Proving the ground-state spin of a seven-site cluster with nine bonds as a site energy varies

The seven sites have one orbital each, and the nine bonds are 1–2–3–4–5–6, 1–3, 1–4, 2–5 and 4–7. The Hamiltonian is H = −t Σ hᵢⱼ + U Σ nᵢ↑nᵢ↓, where hᵢⱼ = Σσ (c†ᵢσ cⱼσ + h.c.) hops along a bond. Here t = −1 and U = 4, so energies are in units of |t|.

Let H(λ) be this Hamiltonian with the energy of site 7 raised by λ. E(S) is the finite model's lowest energy with four electrons and total spin S. Which spin is lowest at each point of 0 ≤ λ ≤ 1?

Lower bounds are rounded down, intervals where the spin is proved are rounded inwards, and those that contain a crossing outwards. Percentages come from the printed intervals.

Values on a grid prove nothing in between, but each E is a minimum of functions linear in λ, and so is concave. It therefore lies above the chord through any two lower bounds, between their points, and below the straight line ⟨H(λ)⟩ of any one trial state, whose slope is that state's occupation of the shifted sites. The lower bounds below come from verified Cholesky factorizations (the numbers of multiplets are 196 for S = 0 and 210 for S = 1; 0.1 s in all), and the lines from the lowest state at each point, rounded upwards.

λ | E(0) ≥ | line above E(0) | E(1) ≥ | line above E(1) | other spins ≥
0 | −5.6208 | −5.6207 + 0.5476λ | −5.5945 | −5.5944 + 0.4563λ | −4.6905
0.2 | −5.5200 | −5.6117 + 0.4592λ | −5.5166 | −5.5819 + 0.3267λ | −4.5992
0.23 | −5.5064 | −5.6088 + 0.4457λ | −5.5071 | −5.5783 + 0.3101λ | −4.5866
0.4 | −5.4371 | −5.5854 + 0.371λ | −5.4613 | −5.5546 + 0.2336λ | −4.5203
1 | −5.2785 | −5.4586 + 0.1802λ | −5.3651 | −5.4769 + 0.1119λ | −4.3470

The lines above E(1) from λ = 0.4 and 1 meet at λ ≈ 0.63846, at a height of −5.4055. The nearest rival chord, under E(0), is at −5.3741 there and clears both ends too, so S = 1 on that whole interval. Between λ = 0.2 and 0.23, the chord under E(1) minus the line −5.6117 + 0.4592λ above E(0) goes from 0.00326 to −0.001016, which gives S = 0 from 0.2 up to 0.222. Between λ = 0.4 and 0.23, the chord under E(0) minus the line −5.5546 + 0.2336λ above E(1) goes from 0.02406 to −0.005528, which gives S = 1 from 0.4 down to 0.262. The points were chosen one at a time, each near the middle of a long stretch that was still open. Using every interval's chords and the lines from its two ends, they decide this much:

point added | proved | share of the range left open
0 and 1 | S = 0 on (0, 0.08); S = 1 on (0.63, 1) | 55%
0.4 | S = 0 on (0, 0.12); S = 1 on (0.3, 1) | 18%
0.2 | S = 0 on (0, 0.217); S = 1 on (0.24, 1) | 2.3%
0.23 | S = 0 on (0, 0.2237); S = 1 on (0.226, 1) | 0.23%

The singlet and the triplet cross somewhere in 0.2237 ≤ λ ≤ 0.2260. At λ = 0.23 their lines' slopes are 0.4457 and 0.3101, so raising λ favours the triplet.